The Neumann gap of a polyomino of 18 squares

· · A B · · ·
· C D E F G ·
H I J K L M N
· O P Q · R ·

With ∂ψ/∂n = 0 on the boundary of these 18 unit squares, the continuum −∇² has λ₁ = 0. Bound λ₂. How good are the upper bounds from its area and moments?

Bounds are rounded outwards (lower ones down, upper ones up). Widths and ratios come from the printed bounds.

Let m be the mean of ψ on a square. Over adjacent pairs, Σ(m − m′)² ≤ ∫|∇ψ|², and the variance within the squares is at most ∫|∇ψ|²/π². Adding the variances between and within them gives 1/λ₂ ≤ 1/a + 1/π², where a is the gap of the squares' graph Laplacian.

Dropping AD, CI, DJ, FL, GM, OP and PQ leaves a tree. Join every pair of squares by its path. By Cauchy–Schwarz, 18/a is at most the largest total length of the paths through one link.

link | smaller side | sizes | each side's summed distances to it | total length
EK | ABCDEFG | 7, 11 | 9, 21 | 7×11 + 11×9 + 7×21 = 323
JK | HIJOP | 5, 13 | 6, 26 | 5×13 + 13×6 + 5×26 = 273
KL | LMNR | 4, 14 | 5, 28 | 4×14 + 14×5 + 4×28 = 238
LM | MNR | 3, 15 | 2, 42 | 3×15 + 15×2 + 3×42 = 201
IJ | HIO | 3, 15 | 2, 40 | 3×15 + 15×2 + 3×40 = 195
BE | AB | 2, 16 | 1, 38 | 2×16 + 16×1 + 2×38 = 124
DE | CD | 2, 16 | 1, 38 | 2×16 + 16×1 + 2×38 = 124
EF | FG | 2, 16 | 1, 38 | 2×16 + 16×1 + 2×38 = 124
MN | N | 1, 17 | 0, 58 | 17 + 58 = 75
MR | R | 1, 17 | 0, 58 | 17 + 58 = 75
HI | H | 1, 17 | 0, 56 | 17 + 56 = 73
IO | O | 1, 17 | 0, 56 | 17 + 56 = 73
AB | A | 1, 17 | 0, 54 | 17 + 54 = 71
CD | C | 1, 17 | 0, 54 | 17 + 54 = 71
FG | G | 1, 17 | 0, 54 | 17 + 54 = 71
JP | P | 1, 17 | 0, 44 | 17 + 44 = 61
KQ | Q | 1, 17 | 0, 36 | 17 + 36 = 53

So a ≥ 18/323 and λ₂ ≥ 0.0554. The full Laplacian has the diagonal (2, 2, 2, 4, 4, 3, 2, 1, 4, 4, 4, 3, 4, 1, 2, 3, 2, 1). With 0.207 taken off it, the pivots are 1.79, 1.24, 1.79, 2.43, 2.11, 2.32, 1.36, 0.793, 1.78, 2.14, 2.11, 1.21, 1.17, −0.065, 8.21, 5.39, 2.50, 0.0020. Only N's is negative, so a > 0.207 and λ₂ ≥ 0.202. From above, try a bilinear ψ with these corner values:

  ·   ·  −6  −5  −3   ·   ·   ·
  · −12  −9  −5   1  12  16   ·
−16 −14 −11  −5   4  13  20  24
−16 −14 −11  −6   1  17  22  24
  · −13 −12  −7  −5  23  22   ·

Summed from A to R, ∫|∇ψ|² = (60 + 136 + 78 + 160 + 360 + 628 + 228 + 24 + 54 + 184 + 412 + 988 + 274 + 64 + 28 + 156 + 220 + 114)/6 = 2084/3, ∫ψ² = (1434 + 388 + 4800 + 2104 + 234 + 2338 + 8484 + 8112 + 5652 + 2542 + 286 + 3238 + 11800 + 18256 + 5638 + 2994 + 754 + 15924)/36 = 47489/18 and ∫ψ = 1/2. Without its mean, ψ gives λ₂ ≤ 0.264. On triangles of diameter h, Crouzeix–Raviart elements with Liu's correction, and conforming linear ones, give these lower and upper bounds:

h | edges | lower | upper | width/upper | time
1 | 120 | 0.218 | 0.265 | 18% | 10 ms
1/2 | 456 | 0.231 | 0.250 | 7.6% | 20 ms
1/4 | 1776 | 0.2367 | 0.2437 | 2.9% | 50 ms
1/8 | 7008 | 0.2388 | 0.2416 | 1.2% | 0.4 s (also bounding λ₃ to λ₆)

From the picture's lower left corner, the centroid is (61/18, 16/9), the variances of x and y are 887/324 and 77/81, and their covariance is −2/81. So x, less its mean, gives λ₂ ≤ 0.366, which is 1.5 times the table's 0.2416. The disc of equal area (Szegő–Weinberger) gives 1.8412²π/18 ≤ 0.592, or 2.5 times.